An angle-dependent inverse-square term in three dimensions

(a) In polar coordinates in three dimensions, let K = −∇² − 4/r + V(θ)/r² with V = 4 cos θ − 4 cos²θ (ħ²/2m = 1). Decide whether K is bounded below on states with L_z = 2, and if so enclose its lowest energy E₀ there.
(b) As in (a), with V = 4 cos θ − 6 cos²θ.

Bounds are rounded outwards (lower ones down, upper ones up). Gaps and percentages come from the rounded numbers as printed.

(a) Let Λ be the lowest level with L_z = 2 of the angular operator H = L² + V. The radial problem has Λ/r², so by Hardy's inequality K is bounded below in this sector if Λ > −1/4, and not if Λ < −1/4. Writing ψ = f(θ) sin²θ e^(2iϕ) turns H into −Δ + V on f, where Δf = f″ + 5f′ cot θ, with weight sin⁵θ, and V gains the constant 6. With c = cos θ ∈ [−1, 1] and the constant 6 included, V = −4c² + 4c + 6.

For real W(θ), integrating ‖f′ + Wf‖² by parts gives H = A†A + U, with A = d/dθ + W and U = V + div W − W², where div W = W′ + 5W cot θ. As A†A ≥ 0, Λ ≥ inf U, and a number lies under U if the difference can be written with no negative term. With W = (bc + a) sin θ, U = b²c⁴ + 2abc³ + (a² − b² + 7b − 4)c² + (−2ab + 6a + 4)c − a² − b + 6, and inf U is largest near a = −0.732 and b = 0.537. For W = (11c/20 − 29/40) sin θ,
  div W = 77c²/20 − 87c/20 − 11/20 and W² = −121c⁴/400 + 319c³/400 − 357c²/1600 − 319c/400 + 841/1600
  U = 121c⁴/400 − 319c³/400 + 117c²/1600 + 179c/400 + 7879/1600
  U − 481/100 = (c + 3/8)²[(1 − c)(231/320 − 121c/400) + 1871/25600] + (1/256)(c − 239/400)² + 761/640000 ≥ 0
so Λ ≥ 481/100 = 4.81.

Take f = 1 − 3c/4 + c²/2, so that f′ = (3/4 − c) sin θ. Averaging over the normalized measure, ⟨cⁿ⁺²⟩/⟨cⁿ⟩ = (n + 1)/(n + 7) and odd moments vanish, so ⟨c²⟩ = 1/7, ⟨c⁴⟩ = 1/21 and ⟨c⁶⟩ = 5/231. Then
  norm = ⟨c⁴/4 − 3c³/4 + 25c²/16 − 3c/2 + 1⟩ = 1/84 + 25/112 + 1 = 415/336
  kinetic = ⟨−c⁴ + 3c³/2 + 7c²/16 − 3c/2 + 9/16⟩ = −1/21 + 1/16 + 9/16 = 97/168
  potential = ⟨−c⁶ + 4c⁵ − 31c⁴/4 + 31c³/4 − 5c²/8 − 5c + 6⟩ = −5/231 − 31/84 − 5/56 + 6 = 10201/1848
and Λ ≤ (97/168 + 10201/1848)/(415/336) = 22536/4565 < 4.9367.

So K is bounded below in this sector. Its Friedrichs extension has E₀ = −16/(1 + 2√(Λ + 1/4))², which increases with Λ: E₀ ≥ −16/(1 + 2√(253/50))² > −0.5292 and E₀ ≤ −16/(1 + 2√(94709/18260))² < −0.5185.

So −0.5292 ≤ E₀ ≤ −0.5185, a gap of 2.1% of the binding energy. Numerically (uncertified) E₀ ≈ −0.51938. On the same scale the lower bound misses it by 1.9%, and the upper by 0.17%.

(b) With c = cos θ ∈ [−1, 1] and the constant 6 included, V = −6c² + 4c + 6.

With W = (bc + a) sin θ, U = b²c⁴ + 2abc³ + (a² − b² + 7b − 6)c² + (−2ab + 6a + 4)c − a² − b + 6, and inf U is largest near a = −0.776 and b = 0.837. For W = (5c/6 − 3/4) sin θ,
  div W = 35c²/6 − 9c/2 − 5/6 and W² = −25c⁴/36 + 5c³/4 + 19c²/144 − 5c/4 + 9/16
  U = 25c⁴/36 − 5c³/4 − 43c²/144 + 3c/4 + 221/48
  U − 217/50 = (c + 9/20)²[(1 − c)(85/72 − 25c/36) + 13/192] + (c/160 + 35/3072) ≥ 0
so Λ ≥ 217/50 = 4.34.

Take f = 1 − c + c², so that f′ = (1 − 2c) sin θ. Averaging over the normalized measure, ⟨cⁿ⁺²⟩/⟨cⁿ⟩ = (n + 1)/(n + 7) and odd moments vanish, so ⟨c²⟩ = 1/7, ⟨c⁴⟩ = 1/21 and ⟨c⁶⟩ = 5/231. Then
  norm = ⟨c⁴ − 2c³ + 3c² − 2c + 1⟩ = 1/21 + 3/7 + 1 = 31/21
  kinetic = ⟨−4c⁴ + 4c³ + 3c² − 4c + 1⟩ = −4/21 + 3/7 + 1 = 26/21
  potential = ⟨−6c⁶ + 16c⁵ − 20c⁴ + 12c³ + 4c² − 8c + 6⟩ = −10/77 − 20/21 + 4/7 + 6 = 1268/231
and Λ ≤ (26/21 + 1268/231)/(31/21) = 1554/341 < 4.5572.

So K is bounded below in this sector. Its Friedrichs extension has E₀ = −16/(1 + 2√(Λ + 1/4))², which increases with Λ: E₀ ≥ −16/(1 + 2√(459/100))² > −0.5729 and E₀ ≤ −16/(1 + 2√(6557/1364))² < −0.5517.

So −0.5729 ≤ E₀ ≤ −0.5517, a gap of 3.8% of the binding energy. Numerically (uncertified) E₀ ≈ −0.55394. On the same scale the lower bound misses it by 3.4%, and the upper by 0.40%.